Counting the levels of a spiked oscillator

In the continuum in three dimensions, H = −∇² + V(r) (ħ = 1, mass ½), with V(r) = r² + 0.1/r^(3/2). For E = 14, 10 and 7, limit the number N(ℓ) of levels below E with angular momentum ℓ, and the total Σ(2ℓ + 1)N(ℓ).

Limits and their constants are rounded outwards to the digits shown (lower ones down, upper ones up), before being turned into whole counts. The tables' limits and the percentages come from the printed numbers.

In t = ln r, N(ℓ) counts the levels of −d²/dt² − q below −λ², where λ = ℓ + ½ and q = r²(E − V). At E = 14, q = −0.1√r + 14r² − r⁴, which peaks at r ≈ 2.6 and vanishes at 0.0371 and 3.74. As q ≤ 48.84 ≤ 7.5², only ℓ ≤ 6 can count (Hardy). Each nodal interval needs its own share of ∫q₊^p dt, where q₊ = max(q, 0) (Bargmann for p = 1, otherwise Glaser–Martin–Grosse–Thirring):
∫q₊ dt ≈ 48.642, times 1/2, gives N ≤ 24.33/λ
∫q₊² dt ≈ 1587.22, times 3/16, gives N ≤ 297.7/λ³
∫q₊⁴ dt ≈ 2597000, times 945/8192, gives N ≤ 299600/λ⁷
Solvable wells in t, with y ∝ r^b, give both limits. Morse's c + A(2y − y²) has ⌈(√A − √(λ² − c))/|b| − ½⌉ levels. A negative count means none. Interval arithmetic proves:
(a) Aimed at ℓ = 0, y = (r/2.6)² allows q ≥ −0.05 + 47(2y − y²), so N ≥ ⌈2.927 − √(λ² + 0.05)/2⌉.
(b) Aimed at ℓ = 0, y = (r/2.8)² allows q ≤ 0.01 + 54(2y − y²), so N ≤ ⌈3.175 − √(λ² − 0.01)/2⌉.
The table has the three integral limits that depend on λ, which are to be rounded down, and the lettered ones, which are to be rounded up. Then come the range that all the limits prove, and the true N from a validated node count.
ℓ | p=1 | p=2 | p=4 | (a) | (b) | proved | N
0 | 48.7 | 2390 | 38400000 | 2.65 | 2.94 | 3 | 3
1 | 16.3 | 88.3 | 17600 | 2.16 | 2.43 | 3 | 3
2 | 9.74 | 19.1 | 491 | 1.67 | 1.93 | 2 | 2
3 | 6.96 | 6.95 | 46.6 | 1.17 | 1.43 | 2 | 2
4 | 5.41 | 3.27 | 8.02 | 0.67 | 0.93 | 1 | 1
5 | 4.43 | 1.79 | 1.97 | 0.17 | 0.43 | 1 | 1
6 | 3.75 | 1.09 | 0.62 | −0.33 | −0.07 | 0 | 0
The total is exactly 3 + 9 + 10 + 14 + 9 + 11 = 56. For ℓ ≤ 6, Bargmann alone allows 311, and all the integrals 221. Numerically, as λ rises from ½, N drops at λ ≈ 1.97, 3.98 and 5.99. These have Σλ ≈ 11.94 and Σλ³ ≈ 285.6, which are 49% and 96% of their Lieb–Thirring limits, 24.33 and 297.7.

At E = 10, q = −0.1√r + 10r² − r⁴, which peaks at r ≈ 2.2 and vanishes at 0.0464 and 3.16. As q ≤ 24.86 ≤ 5.5², only ℓ ≤ 4 can count. The integrals are about 24.677, 410.38 and 173910, so N ≤ 12.34/λ, 76.95/λ³ and 20070/λ⁷.
(a) Aimed at ℓ = 0, y = (r/2.2)² allows q ≥ −0.05 + 24(2y − y²), so N ≥ ⌈1.949 − √(λ² + 0.05)/2⌉.
(b) Aimed at ℓ = 0, y = (r/2.3)² allows q ≤ 26(2y − y²), so N ≤ ⌈2.050 − λ/2⌉.
ℓ | p=1 | p=2 | p=4 | (a) | (b) | proved | N
0 | 24.7 | 616 | 2570000 | 1.67 | 1.80 | 2 | 2
1 | 8.23 | 22.8 | 1180 | 1.19 | 1.30 | 2 | 2
2 | 4.94 | 4.93 | 32.9 | 0.69 | 0.80 | 1 | 1
3 | 3.53 | 1.80 | 3.12 | 0.19 | 0.30 | 1 | 1
4 | 2.75 | 0.85 | 0.54 | −0.31 | −0.20 | 0 | 0
The total is exactly 2 + 6 + 5 + 7 = 20.

At E = 7, q = −0.1√r + 7r² − r⁴, which peaks at r ≈ 1.9 and vanishes at 0.0589 and 2.64. As q ≤ 12.12 ≤ 3.5², only ℓ ≤ 2 can count. The integrals are about 11.961, 97.234 and 9797.2, so N ≤ 5.981/λ, 18.24/λ³ and 1131/λ⁷.
(a) Aimed at ℓ = 0, y = (r/1.8)² allows q ≥ −0.04 + 11(2y − y²), so N ≥ ⌈1.158 − √(λ² + 0.04)/2⌉.
(b) Aimed at ℓ = 0, y = (r/1.9)² allows q ≤ 13(2y − y²), so N ≤ ⌈1.303 − λ/2⌉.
ℓ | p=1 | p=2 | p=4 | (a) | (b) | proved | N
0 | 11.97 | 146 | 145000 | 0.88 | 1.06 | 1–2 | 1
1 | 3.99 | 5.41 | 66.2 | 0.40 | 0.56 | 1 | 1
2 | 2.40 | 1.17 | 1.86 | −0.10 | 0.06 | 0–1 | 0
The total, 4, is bracketed by 1 + 3 = 4 and 2 + 3 + 5 = 10.